Stretching zero-point energy of 2,3-butanedione

Consider the 6 bonds to hydrogen of 2,3-butanedione (SMILES CC(=O)C(C)=O), with the dihedral O–C–C–O near 180°, leaving out all other motion: 1, 2, 3 and 4 are C–H (1.102 Å, a = 1.92 Å⁻¹); 5 and 6 are C–H (1.097 Å, a = 1.91 Å⁻¹). With Δrᵢ a bond's extension and aᵢ its Morse parameter, let xᵢ = aᵢΔrᵢ ∈ ℝ, pᵢ = −i∂/∂xᵢ and yᵢ = 1 − exp(−xᵢ). Wilson's kinetic matrix and B3LYP/def2-SVP force constants, rounded and without couplings under 0.4%, give symmetric matrices g and f. In cm⁻¹, H = p·gp + y·fy, with

p·gp = 66.8(p₁² + p₂² + p₃² + p₄²) + 66.1(p₅² + p₆²) − 2.8(p₁p₂ + p₃p₄) − 3.6(p₁p₅ + p₂p₅ + p₃p₆ + p₄p₆),
y·fy = 36200(y₁² + y₂² + y₃² + y₄²) + 37700(y₅² + y₆²) + 360(y₁y₂ + y₃y₄).

Bound its lowest eigenvalue E. All claims are about this model, not about experiment.

Bounds, including any figure marked "at least", are rounded outwards (lower ones down, upper ones up); within lower bounds, ε and d·η/2 are rounded up, and the bonds' energies down. The percentages below come from the printed numbers.

Uncoupled, each bond would be a Morse oscillator with energy √(gᵢᵢfᵢᵢ) − gᵢᵢ/4, in all 4·1538.343 + 2·1562.072 = 9277.516. Since |2gᵢⱼpᵢpⱼ| ≤ ε(gᵢᵢpᵢ² + gⱼⱼpⱼ²) for ε = |gᵢⱼ|/√(gᵢᵢgⱼⱼ), and likewise for f, paying for the cross terms leaves the shares (0.951, 0.951, 0.951, 0.951, 0.944, 0.944) of the gᵢᵢ and (0.995, 0.995, 0.995, 0.995, 1, 1) of the fᵢᵢ. So E ≥ 4·1496.78 + 2·1518.16 = 9023.44, and with one quantum in bond 1 the next level is at least 11921.73.

Completing a square with any vector field F(x) gives p·gp ≥ div F − F·g⁻¹F. Take F = N(y − η) for a matrix N with diagonal d, so that div F = Σdᵢ(1 − yᵢ), and put η = f⁻¹d/2. What remains is a quadratic form, and

E ≥ tr N − d·η/2 whenever f − Nᵀg⁻¹N ⪰ 0.

For N = diag(1520.8, 1520.8, 1520.8, 1520.8, 1535.6, 1535.6) that matrix has the pivots 1530, 1320, 1530, 1320, 1.50, 1.50, and E ≥ 9154.4 − 94.85. The choice N = √(gf) makes the matrix vanish. Its trace is half the sum of the harmonic frequencies 3050.1, 3050.1, 3134.7, 3134.7, 3190.9, 3190.9, which before their rounding is at least 9375.675. It has d = (1554.76, 1554.76, 1554.76, 1554.76, 1578.31, 1578.31) and η = (0.0214, 0.0214, 0.0214, 0.0214, 0.0209, 0.0209), whose unrounded values give d·η/2 ≤ 99.484.

From above, take the product of exp(−bᵢ(1 − mᵢ)xᵢ + bᵢyᵢ), with b = (23.28, 23.28, 23.28, 23.28, 23.88, 23.88) and means ⟨y⟩ = m = (0.0214, 0.0214, 0.0214, 0.0214, 0.0209, 0.0209). Its energy is 4589.13 (kinetic) + 4589.14 (variances) + 99.58 (m·fm). Ritz's method multiplies it by polynomials in y. Each distance below is to the best opposite bound, 9276.204257 or 9276.204259, relative to the anharmonic correction 99.484.

method | bound | distance | time
N diagonal | ≥ 9059.55 | 218% | 20 ms
N on bonds that meet (18 entries) | ≥ 9276.191 | 0.013% | 20 ms
N full (36 entries) | ≥ 9276.191 | 0.013% | 7 ms
degree 0 (1 function) | ≤ 9277.9 | 1.7% | 30 ms
degree 2 (28 functions) | ≤ 9276.229 | 0.025% | 40 ms
degree 4 (210 functions) | ≤ 9276.204300 | 4.3×10⁻⁵% | 60 ms
degree 6 (924 functions) | ≤ 9276.204259 | 2.0×10⁻⁶% | 60 ms

Temple's inequality, with the variance 0.002366 at degree 6 and the next level's bound 11921.73, gives E ≥ 9276.204257. That beats the full N. So 9276.204257 ≤ E ≤ 9276.204259 for 2,3-butanedione, and the uncoupled value is too high by at least 1.3.

Forcing some entries of N to zero, and maximizing its trace again, shows what the 5 kinds of pair with the largest |NᵢⱼNⱼᵢ| are worth; the loss is the fall in the lower bound. Couplings are relative to the geometric mean of the diagonal, and the correlation of the y's is the Ritz state's.

pairs | bonds | in g | in f | correlation | loss
(1,5) (2,5) (3,6) (4,6) | C–H, C–H | −0.027 | 0 | −0.014 | 120
(1,2) (3,4) | C–H, C–H | −0.021 | 0.005 | −0.013 | 49
(1,3) (2,4) | C–H, C–H | 0 | 0 | 0.000 | <0.3
(1,4) (2,3) | C–H, C–H | 0 | 0 | 0.000 | <0.3
(1,6) (2,6) (3,5) (4,5) | C–H, C–H | 0 | 0 | 0.000 | <0.3

For other masses, recalculate the full N, and the Ritz value at degree 6 with b and m adapted to the new g. A deuteron on bond 1 makes g₁₁ = 35.99 and 8869.950 ≤ E ≤ 8869.965. A deuteron on bond 5 makes g₅₅ = 35.61 and 8863.546 ≤ E ≤ 8863.561. In this model deuterium therefore prefers bond 5 (C–H), by at least 6.3 cm⁻¹.

Gaps and ratios use the printed bounds unless stated. Intermediate decimals and uncertified values are each rounded from full precision. The final lower bound is from Temple's inequality.